7 repelling beads joined by 9 springs

Classical beads a to g move in three dimensions. Each of the springs ab, bc, bd, be, bg, cd, ce, de, df has the energy r²/2, and each of the 21 pairs of beads adds 1/r, r being their distance. Springs can cross. Enclose the lowest energy E₀.

Bounds are rounded outwards (lower ones down, upper ones up), the best c down, and energies in other dimensions up. Unless stated otherwise, gaps come from the printed bounds.

For any w > 0, 1/r ≥ m(w) − wr²/2 with m = (3/2)w^(1/3), and equality at w = 1/r³. Giving each pair a weight w leaves Σ m(w) plus a quadratic form in the positions, with the matrix Ω = L − L(w), where L is the springs' graph Laplacian and L(w) that of the weights. So Ω ⪰ 0 proves E₀ ≥ Σ m(w).

Equal weights. The degrees are 1, 5, 3, 4, 3, 1, 1, and det(λ − L) = λ(λ − 1)(λ − 4)(λ⁴ − 13λ³ + 53λ² − 71λ + 28). Its lowest nonzero root, 0.7035, must cover the eigenvalue 7w of L(w), so w = 0.1005 and E₀ ≥ 14.64.

Paths. There are 9, 10, 2 pairs at graph distances D = 1, 2, 3. Try w = c/D³. By Cauchy–Schwarz a pair's r² is at most D times the sum of r² along a shortest path, so it loads each spring there by c/D², shared equally among such paths. The loads, divided by c, are
ab bg: 1 + 4/4 + 1/9 = 2.1111
bd df: 1 + 3/4 + 2/9 = 1.9722
bc be: 1 + 2/4 = 1.5
cd de: 1 + 1/4 = 1.25
ce: 1
Loads up to 1 keep Ω ⪰ 0, so c ≈ 0.4737. The unrounded c gives m ≈ 1.1693, 0.5846, 0.3898 and E₀ ≥ 17.14. Testing Ω directly allows c = 0.5608, for 18.14.

Free weights. E is convex in the Gram matrix of the beads, so its minimum in 6 dimensions is easy to find, and its unrounded distances give the best w, here rounded down.
pairs | D | r | w | m | r in 3D
ab bg | 1 | 1.344 | 0.411 | 1.1152 | 1.35
bc be | 1 | 1.125 | 0.702 | 1.3331 | 1.13
bd | 1 | 1.334 | 0.421 | 1.1242 | 1.33
cd de | 1 | 1.052 | 0.86 | 1.4265 | 1.05
ce | 1 | 0.975 | 1.08 | 1.5390 | 0.96
df | 1 | 1.287 | 0.469 | 1.1654 | 1.29
ac ae cg eg | 2 | 2.216 | 0.0918 | 0.6767 | 2.03–2.42
ad dg | 2 | 2.445 | 0.0684 | 0.6134 | 2.46
ag | 2 | 1.854 | 0.156 | 0.8075 | 1.81
bf | 2 | 2.575 | 0.0585 | 0.5823 | 2.57
cf ef | 2 | 2.210 | 0.0926 | 0.6786 | 2.21
af fg | 3 | 3.552 | 0.0223 | 0.4222 | 3.56
Ω has the diagonal 0.159, 2.295, 0.082, 1.253, 0.082, 0.243, 0.159, and exact elimination finds only the positive pivots 0.159, 0.108, 0.01, 0.03, 0.0009, 0.0004. So E₀ ≥ 19.103. Weights of 14 digits (<0.01 s) give 19.110, and with the best of 150 descents in 3D,
19.110 ≤ E₀ ≤ 19.132.

Relative to the upper bound, the gap is 23% with equal weights, 10% with paths, 5.2% with the best c and 0.11% with free weights. The relaxed optimum spans 4 dimensions (numerically), with Σx² = 9.10, 1.72, 1.48, 0.475 along its principal axes. The trial has Σx² = 9.20, 2.10, 1.54. Of the gap, from unrounded values, 0.6% is the quadratic form Ω, and the tangents lose 99.4%, led by the rows of ac (95.1%), ag (2.1%) and ce (1.5%). The best energies found in 1D (21.360) and in 2D (19.327) obey the same bound.